Choosing N-representability conditions beyond P, Q and G: 6 electrons in 7 orbitals of AlC⁺ at 2.15 Å

AlC⁺, with its nuclei 2.15 Å apart along z. We keep 6 electrons in 7 localized ROHF/cc-pVTZ orbitals of the triplet, and freeze the other 12. Filled in the mean field: 1 = s(C), 2 = s(Al). Half filled: 3 = px(C), 4 = py(C). Empty: 5 = pz(C), 6 = py(Al), 7 = pz(Al).

H = Σ h_pq E_pq + ½ Σ (pq|rs)(E_pq E_rs − δ_qr E_ps), where E_pq = a_p†a_q + b_p†b_q, and a and b annihilate up and down electrons. Our bounds are for this finite model, defined by these rounded integrals, with h_pq = h_qp, (pq|rs) = (qp|rs) = (rs|pq) and all others zero. Repulsion integrals under 8 were replaced by their mean field. All energies are in millihartree.
h11 = −3005, h22 = −2052, h33 = −2621, h44 = −2621, h55 = −2589, h66 = −1640, h77 = −1660, h12 = −189, h15 = 127, h17 = 202, h25 = 295, h27 = −219, h46 = 166, h57 = 27
(11|11) = 568, (11|22) = 266, (11|33) = 542, (11|44) = 542, (11|55) = 553, (11|66) = 232, (11|77) = 262, (22|22) = 364, (22|33) = 257, (22|44) = 257, (22|55) = 270, (22|66) = 315, (22|77) = 323, (33|33) = 558, (33|44) = 503, (33|55) = 513, (33|66) = 226, (33|77) = 255, (44|44) = 558, (44|55) = 513, (44|66) = 235, (44|77) = 255, (55|55) = 584, (55|66) = 234, (55|77) = 261, (66|66) = 307, (66|77) = 279, (77|77) = 312
(12|12) = 18, (13|13) = 109, (14|14) = 109, (15|15) = 110, (17|17) = 28, (23|23) = 8, (24|24) = 8, (25|25) = 43, (26|26) = 61, (27|27) = 59, (34|34) = 27, (35|35) = 27, (37|37) = 10, (45|45) = 27, (46|46) = 24, (47|47) = 10, (56|56) = 10, (57|57) = 12, (67|67) = 18
(11|12) = 24, (11|15) = −17, (11|17) = −80, (11|25) = −97, (11|27) = 52, (11|46) = −72, (11|57) = 26, (22|12) = 14, (22|15) = −42, (22|17) = 14, (22|25) = 26, (22|27) = 13, (22|46) = 15, (33|12) = 22, (33|15) = −16, (33|17) = −76, (33|25) = −86, (33|27) = 51, (33|46) = −64, (33|57) = 25, (44|12) = 22, (44|15) = −16, (44|17) = −76, (44|25) = −86, (44|27) = 51, (44|46) = −75, (44|57) = 25, (55|12) = 18, (55|17) = −78, (55|25) = −102, (55|27) = 46, (55|46) = −67, (55|57) = 25, (66|15) = −28, (66|17) = 10, (66|25) = 26, (66|27) = 8, (66|46) = 16, (77|12) = 12, (77|15) = −39, (77|17) = 9, (77|25) = 15
(12|15) = −36, (12|25) = −8, (12|27) = 18, (12|57) = 10, (13|37) = −19, (14|16) = −24, (14|26) = 15, (14|47) = −19, (14|67) = 17, (15|46) = −9, (15|57) = −23, (17|25) = 27, (17|46) = 23, (17|57) = −8, (23|35) = −9, (24|26) = 14, (24|45) = −9, (25|27) = −17, (25|46) = 25, (25|57) = −8, (26|47) = 8, (26|56) = 21, (27|57) = 12

How cheaply can we bound the energy E of the lowest triplet to within 4? The variational 2-RDM (two-electron reduced density matrix) lower bound, or bootstrap, is a semidefinite program. Its unknowns are the one- and two-body moments (expectation values), and it minimizes ⟨H⟩ under conditions that the true state meets. The moments that it finds, the minimizer, need not be those of any state. They can be taken real, and averaged over spin rotations and the changes of orbitals' signs that leave H unchanged. For an open shell, averaging over rotations makes the program smaller but the bound weaker. We start with the sum rules ⟨N⟩ = 6, ⟨E_pq N⟩ = 6⟨E_pq⟩ and ⟨S²⟩ = 2, and with ⟨O†O⟩ ≥ 0 for every O that removes two electrons (the P condition), adds two (Q) or moves one (G). At each step we try further conditions, going on to larger ones, up to a limit, if none gains much. We shortlist them by their results, and from that list keep the cheapest that meets the target, or else the cheapest that gains at least two thirds as much as the best.

For orbital 1, say, n1 = E11, m1 = 2 − n1, q1 = n1 − 1, S1 is its spin, and z1, s1 and d1 project on zero, single and double occupation. A configuration lists the number of electrons in each orbital. The upper bound comes from a truncated configuration-interaction (CI) trial state, here multireference CISD (up to two electrons moved from 2211000 or 2111100), at −10013.73. Its main configurations, with their weights rounded down, are 2211000 83.5%, 2111100 2.6%, 1111101 2.4%, 2110110 1.8%, 0211200 1.4%, 2011101 1.0%. We build several such states with the help of full CI, which is affordable here, and pick one with a small error. Full CI also guides the search, by showing how much is left to gain. Numbers are computed in floating point unless they are called proved. Proved bounds are rounded outwards. Unproved energies and gains can be off by 1 in their last digit, as we round them so that they add up. Working uses the printed numbers, an expectation value given without working uses the unrounded moments, and a 0 may be a small number rounded.

Step 1. P, Q and G give −10055.67, which leaves a gap of 41.94. We show a few of the moments, rounded, in units of 10⁻³. We mostly pick ones that differ a lot from the trial state's, or that a test below depends on.
moment | meaning | trial state | minimizer
n5 | electrons in pz(C) | 141 | 458
s3 | px(C) singly occupied | 1000 | 777
z1 | s(C) empty | 18 | 66
m2n5 | holes in s(Al) times electrons in pz(C) | 130 | 299
m2n6 | holes in s(Al) times electrons in py(Al) | 55 | 148
S1·S4 | spin correlation of s(C) and py(C) | 7 | 28
E75 | an electron from pz(C) to pz(Al) | −78 | −223
Against the trial state, the minimizer changes the terms of H that move no electrons by +78.1. Among the others, it saves most on moving an electron from pz(C) to pz(Al) (−36.2), then an electron from s(Al) to pz(C) (−17.2), then a pair from s(C) to px(C) (−14.9).

To find the numbered tests, we scan thousands of simple inequalities at the minimizer, and pick a few that it breaks, favouring short ones with a large estimated gain. For contrast, we sometimes add one that it meets.

(1) The spin of py(C) can couple to s(C) only while that holds one electron, and S1·S4 is −¾ in a singlet and ¼ in a triplet. So S1·S4 ≤ ¼ s1.
⟨¼ s1 − S1·S4⟩ = ¼(38) − 28 = −18.5, which is impossible. The trial state gives 5. Mixing in 18.5/23.5 ≈ 79% of the trial state would repair it, so alone it can close at most that much of the gap.

(2) An odd number of electrons in s(Al), pz(C), py(Al) and pz(Al) leaves a net spin. With Y = m2 − n5 − n6 − n7 + 1 and T = S2 + S5 − S6 + S7, Y + 2Tz is odd, so its square is at least 1, and averaging over rotations gives 3Y² + 4T² ≥ 3.
⟨Y²⟩ = ⟨1 + 3 m2 − n5 − n6 − n7 + 2 z2 + 2 d5 + 2 d6 + 2 d7 − 2 m2n5 − 2 m2n6 − 2 m2n7 + 2 n5n6 + 2 n5n7 + 2 n6n7⟩ = 1000 + 3(214) − 458 − 97 − 179 + 2(68) + 2(42) + 2(24) + 2(23) − 2(299) − 2(148) − 2(156) + 2(110) + 2(72) + 2(25) = 430
⟨T²⟩ = ⟨¾ s2 + ¾ s5 + ¾ s6 + ¾ s7 + 2 S2·S5 − 2 S2·S6 + 2 S2·S7 − 2 S5·S6 + 2 S5·S7 − 2 S6·S7⟩ = ¾(79) + ¾(373) + ¾(50) + ¾(133) + 2(−49) − 2(6) + 2(12) − 2(5) + 2(−28) − 2(3) ≈ 318
⟨3Y² + 4T² − 3⟩ = 3(430) + 4(318) − 3000 = −438, which is impossible. The trial state gives 242. So alone it can close at most 438/680 ≈ 64% of the gap.

Erdahl's T1 condition is ⟨O†O + OO†⟩ ≥ 0 for any sum O of products of three annihilators. The three-body terms cancel. T2 is like T1, but for products of a creator followed by two annihilators. Braces limit O to some orbitals. Three sets in braces give the orbitals for each of O's three factors. Doublet or quartet limits O to that spin. We can ask that a few orbitals have a positive reduced density matrix, with only the electron numbers and spins that the other orbitals can complete. Its higher moments are new unknowns, shared with any other condition on those orbitals.
A condition's cost is its number of Lagrange multipliers: one for an equation or inequality, and r(r + 1)/2 for each spin block with r rows, which makes 3724 for P, Q and G. Its least eigenvalue is that of its matrix at the current minimizer, in the moments' units, with a row for each distinct product of operators. Its gain is the rise in the bound when we add it and solve again. A density matrix has a row for each allowed state. Higher moments are chosen to make the least eigenvalue as large as possible, even where kept conditions share them.
To search for good orbitals for a type of condition, we estimate the gains of many choices, solve with up to three of the most promising, and list the best. Other candidates may just take the orbitals of a numbered test. In all we solve with 16 conditions, and list 9.
condition | cost | least eigenvalue | gain
(2) alone | 1 | – | 0.88
(1) alone | 1 | – | 1.27
density matrix of {1,4} | 15 | −9.4 | 1.52
T2 on {1,7}†{1,7}{3,4} | 172 | −31 | 4.39
quartet T1 on {1,2,4,5,6,7} | 210 | −19 | 2.53
density matrices of all pairs | 315 | −11 | 5.15
T2 on {1,3,7} | 423 | −35 | 3.19
quartet T2 on {1,2,5,7}†{1,5,6,7}{2,5,6,7} | 820 | −17 | 3.72
T1 on {1,2}{4,5,6}{1,4,5,7} | 823 | −51 | 6.47
We keep T2 on {1,7}†{1,7}{3,4}, and the gap falls to 37.55.

Step 2.
moment | meaning | trial state | minimizer
n5 | electrons in pz(C) | 141 | 472
q3 | excess electrons in px(C) | 0 | −189
s3 | px(C) singly occupied | 1000 | 803
m2n5 | holes in s(Al) times electrons in pz(C) | 130 | 330
E75 | an electron from pz(C) to pz(Al) | −78 | −238

(3) An odd number of electrons in s(C), s(Al) and pz(Al) leaves a net spin. With Y = m1 + m2 − 2 n5 − n7 + 1 and T = S1 + S2 − S7, Y + 2Tz is odd, so 3Y² + 4T² ≥ 3.
⟨Y²⟩ = ⟨1 + 3 m1 + 3 m2 − n7 + 2 z1 + 2 z2 + 8 d5 + 2 d7 + 2 m1m2 − 4 m1n5 − 2 m1n7 − 4 m2n5 − 2 m2n7 + 4 n5n7⟩ = 1000 + 3(148) + 3(240) − 186 + 2(48) + 2(71) + 8(42) + 2(21) + 2(129) − 4(194) − 2(104) − 4(330) − 2(164) + 4(70) = 500
⟨T²⟩ = ⟨¾ s1 + ¾ s2 + ¾ s7 + 2 S1·S2 − 2 S1·S7 − 2 S2·S7⟩ = ¾(53) + ¾(98) + ¾(144) + 2(−33) − 2(−11) − 2(13) ≈ 151
⟨3Y² + 4T² − 3⟩ = 3(500) + 4(151) − 3000 = −896, which is impossible. The trial state gives 471. So alone it can close at most 896/1367 ≈ 66% of the gap.

(4) X = −q3 − q4, or 2 less the electrons in px(C) and py(C), takes integer values, so X² ≥ X.
⟨X⟩ = ⟨−q3 − q4⟩ = −(−189) − (−186) = 375
⟨X²⟩ = ⟨2 − s3 − s4 + 2 q3q4⟩ = 2000 − 803 − 801 + 2(−69) = 258
⟨½X(X − 1)⟩ = ½(258) − ½(375) = −58.5, which is impossible. The trial state gives 3.3.

We solve with 23 conditions, and list 12.
condition | cost | least eigenvalue | gain
(3) alone | 1 | – | 0.99
density matrix of {3,4} | 15 | −7.3 | 1.00
density matrices of all pairs | 315 | −7.3 | 2.64
T2 on {1,2,5} | 423 | −13 | 0.93
quartet T2 on {1,2,4,5,7}†{1,5,7}{2,5,7} | 465 | −15 | 2.78
quartet T1 | 630 | −16 | 1.93
T2 on {1,2,5,6,7}†{1,4}{4,5} | 750 | −18 | 2.50
T1 on {1,2}{4,5,7}{1,4,5,6} | 823 | −71 | 5.92
T1 on {1,2,5,6,7} | 875 | −63 | 5.91
density matrix of {1,2,5,7} | 878 | −1.2 | 10.10
T2 on {1,2,5,6,7}†{1,4}{4,5,7} | 1865 | −23 | 3.67
T1 on {1,2,6}{2,4,5,7}{1,4,5,6,7} | 2020 | −73 | 11.22
We keep the density matrix of {1,2,5,7}, and the gap falls to 27.45.

Step 3.
moment | meaning | trial state | minimizer
d5 | pz(C) doubly occupied | 27 | 66
n5 | electrons in pz(C) | 141 | 350
s3 | px(C) singly occupied | 1000 | 895
S4·S5 | spin correlation of py(C) and pz(C) | 11 | 69
E75 | an electron from pz(C) to pz(Al) | −78 | −172

(5) The spin of py(C) can couple to pz(C) only while that holds one electron. So S4·S5 ≤ ¼ s5.
⟨¼ s5 − S4·S5⟩ = ¼(219) − 69 = −14.25, which is impossible. The trial state gives 10.7.

We solve with 11 conditions, and list 6.
condition | cost | least eigenvalue | gain
(5) for every choice of orbitals | 42 | – | 0.36
density matrices of all pairs | 315 | −7.0 | 1.05
T2 on {4,5,6} | 423 | −18 | 0.39
quartet T2 on {2,4,6}†{1,4,5,6}{2,4,5,6} | 465 | −11 | 0.42
T2 on {1,2,5,6,7}†{4,6}{1,4,5} | 1865 | −37 | 2.87
T1 on {1,2,6}{2,4,5,7}{1,4,5,6,7} | 2020 | −73 | 7.41
We keep T1 on {1,2,6}{2,4,5,7}{1,4,5,6,7}, and the gap falls to 20.04.

Step 4.
moment | meaning | trial state | minimizer
n5 | electrons in pz(C) | 141 | 328
q3 | excess electrons in px(C) | 0 | −168
s3 | px(C) singly occupied | 1000 | 819
E75 | an electron from pz(C) to pz(Al) | −78 | −156
E31² | a pair from s(C) to px(C) | 0 | −90
Against the trial state, the minimizer changes the terms of H that move no electrons by +53.5. Among the others, it saves most on moving an electron from pz(C) to pz(Al) (−18.9), then a pair from s(C) to px(C) (−9.8), then an electron from py(C) to py(Al) (−7.6).

T2′ extends T2 by letting each of its two squares add its own single annihilators, on any of the same orbitals, to O.
We solve with 20 conditions, and list 10.
condition | cost | least eigenvalue | gain
T2 on {1,3,7} | 423 | −1.6 | 0.23
T1 on {3}{1,6,7}{1,2,4,5,6} | 429 | −16 | 1.32
T2 on {1,2,5}†{3,4}{1,2,5,7} | 1476 | −30 | 1.42
T1 on {1,2,3,4,5,7} | 2695 | −28 | 1.88
T2′ on {1,2,3,5} | 2928 | −29 | 0.61
quartet T2 on {1,2,4,5,6,7} | 4095 | −15 | 1.08
all of T1 | 6958 | −29 | 3.29
T2 on {1,2,3,5,7} | 9150 | −41 | 2.35
quartet T2 | 10878 | −16 | 1.88
T2′ on {1,2,4,5,6,7}†{1,2,5,6,7}{1,2,4,5,6,7} | 28848 | −47 | 9.67
We keep T2′ on {1,2,4,5,6,7}†{1,2,5,6,7}{1,2,4,5,6,7}, and the gap falls to 10.37.

Step 5. The unit is now 10⁻⁴.
moment | meaning | trial state | minimizer
n5 | electrons in pz(C) | 1409 | 2501
q3 | excess electrons in px(C) | 0 | −769
s3 | px(C) singly occupied | 10000 | 9198
E52 | an electron from s(Al) to pz(C) | −1501 | −1707
E75 | an electron from pz(C) to pz(Al) | −782 | −1272

(6) Let T = S3 + S6, the spin of px(C) and py(Al), and R = S − T. They must couple to spin 1, so T·S = ½(S² + T² − R²) is 0 if T² = 0, and otherwise has these ranges: T² = ¾, −½ to 1; T² = 2, −1 to 2. So 4 T² − 3 T·S ≥ 0.
⟨T²⟩ = ⟨¾ s3 + ¾ s6 + 2 S3·S6⟩ = ¾(9198) + ¾(579) + 2(−279) ≈ 6775
⟨T·R⟩ = ⟨S1·S3 + S2·S3 + S3·S4 + S3·S5 + S3·S7 + S1·S6 + S2·S6 + S4·S6 + S5·S6 + S6·S7⟩ = 170 + (−240) + 2131 + 358 + (−110) + (−15) + 48 + (−83) + (−67) + (−4) = 2188
With T·S = T² + T·R, ⟨4 T² − 3 T·S⟩ = ⟨T² − 3 T·R⟩ = 6775 − 3(2188) = 211, so it holds. The trial state gives 1402.

condition | cost | least eigenvalue | gain
quartet T1 | 630 | 40 | 0.00
density matrices of {1,2,3,7} and {1,3,6,7} | 1756 | −2.2 | 2.01
T2 on {1,2,3,5,6,7}†{1,3}{3,4,5,7} | 4998 | −130 | 1.00
all of T1 | 6958 | −253 | 1.44
all of T2 | 69874 | −333 | 2.18
We keep the density matrices of {1,2,3,7} and {1,3,6,7}, and the gap falls to 8.36.

Step 6.
moment | meaning | trial state | minimizer
n5 | electrons in pz(C) | 1409 | 2188
q3 | excess electrons in px(C) | 0 | −398
s3 | px(C) singly occupied | 10000 | 9560
E52 | an electron from s(Al) to pz(C) | −1501 | −1703
E75 | an electron from pz(C) to pz(Al) | −782 | −1102

condition | cost | least eigenvalue | gain
quartet T1 | 630 | 35 | 0.00
all of T1 | 6958 | −202 | 1.07
quartet T2 | 10878 | −6.5 | 0.00
We keep all of T1, and the gap falls to 7.29.

In one more step we solve with 4 conditions, but the one that we would keep narrows the gap by only 4%. We stop without it.

These six additions cost 40632, and fall short of the target. Leaving out each addition in turn would lose 0.00, 0.44, 0.00, 7.31, 1.64 and 1.07. For comparison, P, Q and G would leave 23.71 with all of T1 at a cost of 6958, or 6.90 with all of T2′ at a cost of 74781.

For the member of the multiplet with Sz = S, which S₊ annihilates, instead of the average over rotations, P, Q and G alone would cost 10675 and leave an energy gap of 16.30.

For the conditions that we kept, the Lagrange multipliers write H as a constant plus terms with nonnegative expectation values (a sum-of-squares certificate, too long to print). Rounding them and the trial state, checking in exact arithmetic and rounding the result outwards proves −10021.02 ≤ E ≤ −10013.72.
Evaluating the certificate in the trial state shows where the remaining gap is, rounded so as to add up: 0.23 in P, 0.54 in Q, 0.63 in G, 0.28 in the density matrix of {1,2,5,7}, 3.44 in T2′ on {1,2,4,5,6,7}†{1,2,5,6,7}{1,2,4,5,6,7}, 0.54 in the density matrices of {1,2,3,7} and {1,3,6,7} and 1.63 in all of T1. The other conditions have under 0.01 each. Full CI gives −10014.86, so 1.13 of the gap is the trial state's own error.